A Delsarte–Yudin test of orthogonal simplices with 2, 4 and 4 vertices as a ground state of 1/(r² + 1) on S⁶

N = 10 classical particles lie on the unit sphere in ℝ⁷, and r is the chord between two. The energy E sums 1/(r² + 1) over all 45 pairs, and E₀ is its minimum. The candidate is the vertices of regular simplices of 2, 4 and 4 points, centred at 0 in mutually orthogonal subspaces.

Bounds are rounded outwards (lower ones down, upper ones up). Unlike other decimals, differences from a bound (also as percentages) use its printed value.

The simplices contain 1 pair with inner product −1 and 12 pairs with inner product −1/3, and the other 32 pairs are orthogonal.

With t = x·y = 1 − r²/2, a pair has f(t) = 1/(3 − 2t). The zonal polynomials of S⁶ are P₁ = t, P₂ = (7t² − 1)/6, P₃ = (3t³ − t)/2, P₄ = (33t⁴ − 18t² + 1)/16, … Decimals are calculated from unrounded values, and then rounded.
t | partners n (mean) | f | P₂ | P₃ | P₄
−1 | 1/5 | 1/5 | 1 | −1 | 1
−1/3 | 12/5 | 3/11 | −1/27 | 1/9 | −1/27
0 | 32/5 | 1/3 | −1/6 | 0 | 1/16
So E/N = ½ Σ n f = 2333/1650. The candidate's structure factors S_k = 1 + Σ n P_k are S₁ = 0, S₂ = 2/45, S₃ = 16/15, S₄ = 68/45, so it's a 1-design. Any configuration's S_k are sums of squares, and for h = Σ c_k P_k,
2E/N = 10c₀ − h(1) + Σ n (f − h) + Σ_(k≥1) c_k S_k.
A bound needs h ≤ f and c₁, c₂, … ≥ 0.

Interpolating f at its own −1, −1/3, −1/3, 0, 0 gives Newton coefficients 1/5, 6/55, 36/605, 24/605, 16/605, and h = 13549/38115 + (454/1815) P₁ + (3848/27951) P₂ + (304/5445) P₃ + (256/19965) P₄. It proves E₀/N ≥ 1.37141, and misses the candidate by (c₂S₂ + c₃S₃ + c₄S₄)/2 ≈ 0.0425.

In an ideal 2-design, the 9 partners would have Σt = −1, Σt² = 3/7. Radau quadrature puts them at −1 and the root of 14t + 1, with weights 0.38, 8.62. The divided differences of f at −1, −1/14, −1/14 are
order 0: 1/5, 7/22, 7/22
order 1: 7/55, 49/242
order 2: 49/605
Newton's products expand as
t + 1 = 1 + P₁
(t + 1)(t + 1/14) = 3/14 + (15/14) P₁ + (6/7) P₂
So h = 417/1210 + (259/1210) P₁ + (42/605) P₂. The slack f − h = (49/605)(t + 1)(t + 1/14)²/(3/2 − t) is nonnegative on [−1, 1). Hence E₀/N ≥ (10c₀ − h(1))/2 = (10 × 417/1210 − 76/121)/2, and
1.40909 ≤ E₀/N ≤ 1.41394.

These bounds differ by 0.00485, which is 2.4% of the 0.199 saved over random positions. Of the slack, 50.0% comes from t = −1/3, 18.2% from t = 0 and 31.8% from S₂. The candidate is not a ground state: numerical descent reaches a verified E/N ≤ 1.41364, which is below the candidate's E/N by 0.00030, or 6.2% of the gap. So 1.40909 ≤ E₀/N ≤ 1.41364.

Lower degrees give 1.396 (degree 1, contacts at −0.111).